A particle in a convex heptagon

The vertices are A(0, 0), B(2, 0), C(4, 3), D(4, 4), E(2, 4), F(1, 3) and G(0, 1). Bound the lowest eigenvalue λ of the continuum −∇² with hard walls.

Bounds are rounded outwards (lower ones down, upper ones up), and mean energies are rounded up. Gaps and errors come from the printed bounds.

Each side has a linear function d that vanishes on it, and a point's distance from it is d/|∇d|.

side | function | length | value at (2, 2) | length/distance
AB | d₁ = y | 2 | 2 | 1
BC | d₂ = 2y + 6 − 3x | √13 | 4 | 13/4
CD | d₃ = 4 − x | 1 | 2 | 1/2
DE | d₄ = 4 − y | 2 | 2 | 1
EF | d₅ = x + 2 − y | √2 | 2 | 1
FG | d₆ = 2x + 1 − y | √5 | 3 | 5/3
GA | d₇ = x | 1 | 2 | 1/2

The area is S = 10.5, the perimeter P = 13.256, and the last column adds up to Q = 8.9167. As d₂ + d₅ + d₆ = 9, the inradius is R ≤ 9/(√13 + √2 + √5) ≤ 1.241. With j = 2.4048255… the first zero of J₀, the classical inequalities for convex regions give:

name | inequality | bound
Hersch | λ ≥ (π/2R)² | 1.602
Makai | λ ≥ (πP/4S)² | 0.9831
Faber–Krahn | λ ≥ πj²/S | 1.730
Pólya–Szegő | λ ≤ j²Q/2S | 2.456
Pólya | λ ≤ (πP/2S)² | 3.933

Next, |∇ψ|² = (1/5)(∂xψ + 2∂yψ)² + (1/5)(2∂xψ − ∂yψ)². The longest chords in these directions are 2×(1, 2) (between E and A) and (9/8)×(2, −1) (between F and (13/4, 15/8)). On a chord t×v, the squared derivative along v costs at least π²/t², so λ ≥ π²(1/20 + 64/405) ≥ 2.053.

Barta's bound is the infimum of −∇²φ/φ for a positive φ. With φ = d₁^0.6 d₂^0.6 d₃^0.4 d₄^0.6 d₅^0.1 d₆^0.9 d₇^0.1 that ratio is

0.24/d₁² + 3.12/d₂² + 0.24/d₃² + 0.24/d₄² + 0.18/d₅² + 0.45/d₆² + 0.09/d₇² − 1.44/(d₁d₂) + 0.72/(d₁d₄) + 0.12/(d₁d₅) + 1.08/(d₁d₆) − 1.44/(d₂d₃) + 1.44/(d₂d₄) + 0.6/(d₂d₅) + 8.64/(d₂d₆) + 0.36/(d₂d₇) + 0.08/(d₃d₅) + 1.44/(d₃d₆) + 0.08/(d₃d₇) − 0.12/(d₄d₅) − 1.08/(d₄d₆) − 0.54/(d₅d₆) − 0.02/(d₅d₇) − 0.36/(d₆d₇).

Exact Bernstein coefficients on 12 triangles show it to be at least 1.4. At (1.9, 2.4), where d = (2.4, 5.1, 2.1, 1.6, 1.5, 2.4, 1.9), it is 1.411. This bound is below Faber–Krahn's.

Crouzeix–Raviart elements prove λ₂ ≥ 3.77, so Temple's bound is mean − variance/(3.77 − mean). The trial states are d₁d₂d₃d₄d₅d₆d₇ times a polynomial. The mean energy and variance below belong to the polynomial that is best for Temple, and Rayleigh's upper bound has its own.

degree | terms | mean | variance | Temple | Rayleigh | gap/Rayleigh | time
0 | 1 | 2.720 | 3.37 | no bound | 2.720 | – | 9 ms
1 | 3 | 2.561 | 3.12 | no bound | 2.483 | – | 10 ms
2 | 6 | 2.4461 | 2.727 | 0.386 | 2.343 | 84% | 10 ms
4 | 15 | 2.393 | 2.244 | 0.763 | 2.263 | 66% | 20 ms
6 | 28 | 2.363 | 1.753 | 1.117 | 2.244 | 50% | 30 ms
8 | 45 | 2.354 | 1.383 | 1.377 | 2.2384 | 38% | 60 ms

Lehmann–Goerisch with 841 quintic finite-element functions gives 2.233751 ≤ λ ≤ 2.233755. Measured from the latter, Temple's error at degree 8 is about 180 times Rayleigh's. At F, with 161.6°, ψ grows as r^1.11, but these polynomials as r².